A Delsarte–Yudin test of orthogonal simplices with 4 and 5 vertices as a ground state of exp(−r²) on S⁶

N = 9 classical particles lie on the unit sphere in ℝ⁷, and r is the chord between two. The energy E sums exp(−r²) over all 36 pairs, and E₀ is its minimum. The candidate is the vertices of regular simplices of 4 and 5 points, centred at 0 in mutually orthogonal subspaces.

Bounds are rounded outwards (lower ones down, upper ones up). Unlike other decimals, differences from a bound (also as percentages) use its printed value, and shares of the slack are rounded so that they add up.

The simplices contain 6 pairs with inner product −1/3 and 10 pairs with inner product −1/4, and the other 20 pairs are orthogonal.

With t = x·y = 1 − r²/2, a pair has f(t) = exp(2t − 2). The zonal polynomials of S⁶ are P₁ = t, P₂ = (7t² − 1)/6, P₃ = (3t³ − t)/2, P₄ = (33t⁴ − 18t² + 1)/16, P₅ = (143t⁵ − 110t³ + 15t)/48, … Decimals are calculated from unrounded values, and then rounded.
t | partners n (mean) | f | P₂ | P₃ | P₄ | P₅
−1/3 | 4/3 | 0.06948345 | −1/27 | 1/9 | −1/27 | −23/729
−1/4 | 20/9 | 0.082085 | −3/32 | 13/128 | 1/4096 | −741/16384
0 | 40/9 | 0.1353353 | −1/6 | 0 | 1/16 | 0
So E/N = ½ Σ n f = 0.438273. The candidate's structure factors S_k = 1 + Σ n P_k are S₁ = 0, S₂ = 1/648, S₃ = 1187/864, S₄ = 101933/82944, S₅ = 0.85743, so it's a 1-design. Any configuration's S_k are sums of squares, and for h = Σ c_k P_k,
2E/N = 9c₀ − h(1) + Σ n (f − h) + Σ_(k≥1) c_k S_k.
A bound needs h ≤ f and c₁, c₂, … ≥ 0.

Interpolating f at its own −1/3, −1/3, −1/4, −1/4, 0, 0 gives Newton coefficients 0.06948345, 0.1389669, 0.14702, 0.1007657, 0.0568696, 0.02460407, and h = 0.1780689 + 0.3342606 P₁ + 0.2719605 P₂ + 0.1323418 P₃ + 0.04149059 P₄ + 0.008258708 P₅. It proves E₀/N ≥ 0.3181, and misses the candidate by (c₂S₂ + c₃S₃ + c₄S₄ + c₅S₅)/2 ≈ 0.120.

In an ideal 2-design, the 8 partners would have Σt = −1, Σt² = 2/7. Radau quadrature puts them at −1 and the root of 49t + 5, with weights 0.2, 7.8. The divided differences of f at −1, −5/49, −5/49 are
order 0: 0.01831564, 0.1103518, 0.1103518
order 1: 0.1024948, 0.2207036
order 2: 0.1316416
Newton's products expand as
t + 1 = 1 + P₁
(t + 1)(t + 5/49) = 12/49 + (54/49) P₁ + (6/7) P₂
So h = 0.1530492 + 0.2475693 P₁ + 0.1128357 P₂. The slack f − h = (t + 1)(t + 5/49)² f⁽³⁾(ξ)/6 is nonnegative, like every derivative of f. Hence E₀/N ≥ (9c₀ − h(1))/2 ≈ (9 × 0.1530492 − 0.5134542)/2, and
0.43199 ≤ E₀/N ≤ 0.43828.

These bounds differ by 0.00629, which is 2.3% of the 0.276 saved over random positions. Of the slack, 33.3% comes from t = −1/3, 26.7% from t = −1/4, 38.6% from t = 0 and 1.4% from S₂. The best of 100 numerical descents has the candidate's energy, to 0.01% of the gap, so its optimality is left open here.

Lower degrees give 0.421 (degree 1, contacts at −0.125).